Casimir bounds for V₁₀ as a 10-site fragment of the honeycomb lattice

Sites 1, 2, 3, 4, 7, 8, 9, 10 are V⁴⁺ (s = 1/2); sites 5, 6 are V³⁺ (s = 1). H = Σ J Sᵢ·Sⱼ over 10 bonds (model values, cm⁻¹):
J = 100 on 1–2, 2–3, 8–9, 8–10
J = 60 on 2–5, 3–6, 4–5, 5–8, 6–7, 6–9
Bound E₀, the lowest of its 2304 energies, by splitting H into solvable pieces.

Bounds are rounded outwards (lower ones down, upper ones up). Gaps, the slack and its shares come from the printed numbers.

If H is a sum of pieces, E₀ is at least the sum of their lowest eigenvalues. S(A) sums the spins on the sites A, so S(A)² = Σ s(s+1) + 2Σ Sᵢ·Sⱼ. Two such spins of sizes a and b, coupled to c (written a ⊗ b → c), have S(A)·S(B) = [c(c+1) − a(a+1) − b(b+1)]/2. Images are under (1 10)(2 8)(3 9).

Minimizing each bond, E₀ ≥ −4×100×(1/2)×(1/2 + 1) − 6×60×(1/2)×(1 + 1) = −660. That would need S₂·S(1,3,5) = −2×0.75 − 1 = −2.5, below its minimum −1.5.

A star is a site with some of its neighbours. A linear program shares the couplings among stars:
  60 S₂·S(1,3,5) ≥ −60×(1/2)×(2 + 1) = −90; likewise S₈·S(5,9,10)
  60 S₆·S(3,7,9) ≥ −60×1×(3/2 + 1) = −150
  40 S₂·S(1,3) ≥ −40×(1/2)×(1 + 1) = −40; likewise S₈·S(9,10)
  60 S₄·S₅ ≥ −60×(1/2)×(1 + 1) = −60
Pairs in several pieces get their full J: 60 + 40 = 100 on 1–2, 2–3 (and pairs equivalent by symmetry). So E₀ ≥ −2×90 − 150 − 2×40 − 60 = −470.

Any state's mean energy bounds E₀ from above. A collinear state with 2, 4, 6, 8 down satisfies every bond and gives −6×30 − 4×25 = −280. In a coupled state Sᵢ acts as gᵢS(A) (projection theorem), with g = 1 at first. Joining A to B adds the energy K times the product S(A)·S(B), where K = Σ J gᵢgⱼ over the bonds between them:
  Align S(1,3) to 1: g = 1/2.
  Align S(7,9) to 1: g = 1/2.
  S₄ with S₅, 1/2 ⊗ 1 → 1/2: product (0.75 − 0.75 − 2)/2 = −1, K = 60, energy −60; g scales by (0.75 − 1)/0.75 = −1/3 and 4/3.
  S(1,3) with S(4,5), 1 ⊗ 1/2 → 3/2: product (3.75 − 2 − 0.75)/2 = 0.5, K = 0, energy 0; g scales by (2 + 0.5)/3.75 = 2/3 and 1/3.
  S(1,3,4,5) with S₂, 3/2 ⊗ 1/2 → 1: product (2 − 3.75 − 0.75)/2 = −1.25, K = 2×100×(1/3) + 60×(4/9) = 280/3, energy −350/3; g scales by (3.75 − 1.25)/2 = 5/4 and −1/4.
  S(1…5) with S(7,9), 1 ⊗ 1 → 2: product (6 − 2 − 2)/2 = 1, K = 0, energy 0; g scales by 1/2 and 1/2.
  S(1…5,7,9) with S₆, 2 ⊗ 1 → 1: product (2 − 6 − 2)/2 = −3, K = 60×(5/24) + 2×60×(1/4) = 42.5, energy −127.5; g scales by (6 − 3)/2 = 3/2 and −1/2.
  S(1…7,9) with S₁₀, 1 ⊗ 1/2 → 3/2: product (3.75 − 2 − 0.75)/2 = 0.5, K = 0, energy 0; g scales by (2 + 0.5)/3.75 = 2/3 and 1/3.
  S(1…7,9,10) with S₈, 3/2 ⊗ 1/2 → 1: product (2 − 3.75 − 0.75)/2 = −1.25, K = 60×(5/18) + 100×(1/4) + 100×(1/3) = 75, energy −93.75.
So E₀ ≤ −60 − 350/3 − 127.5 − 93.75 = −4775/12, with S = 1.

method | certified E₀ | relative gap to −431.30
10 bonds | ≥ −660.00 | 53%
+ 18 stars | ≥ −470.00 | 9.0%
+ mixtures of S(A)², S(B)², S(A)·S(B) (0.5 s) | ≥ −470.00 | 9.0%
SDP, ⟨O†O⟩ ≥ 0 for O linear in the spins (27 moments, <0.1 s) | ≥ −740.91 | 72%
SDP, O quadratic (400 moments, 0.2 s) | ≥ −434.86 | 0.83%
collinear | ≤ −280.00 | 35%
coupled | ≤ −397.91 | 7.7%
diagonalization (blocks ≤ 145, <0.1 s) | −431.31 to −431.30 | 0

Uncertified ⟨Sᵢ·Sⱼ⟩, averaged over images, in the ground state (coupled state in brackets): −0.508 (−0.417) on 1–2, −0.339 (−0.365) on 2–3, −0.524 (−0.451) on 2–5, −0.731 (−0.688) on 3–6, −0.952 (−1.000) on 4–5, −0.904 (−0.750) on 6–7. The last split's slack, −431.3 + 470 = 38.7, divides among its pieces by how far their means in that state (from unrounded correlations) exceed their minima:
piece | mean | minimum | share with images
60 S₂·S(1,3,5) | −82.3 | −90 | 40%
40 S₂·S(1,3) | −33.9 | −40 | 32%
60 S₆·S(3,7,9) | −141.9 | −150 | 21%
60 S₄·S₅ | −57.1 | −60 | 7%

Diagonalization finds S = 1 for the ground state. It puts other total spins, led by 0, above −391.13, so at least 40.17 cm⁻¹ higher.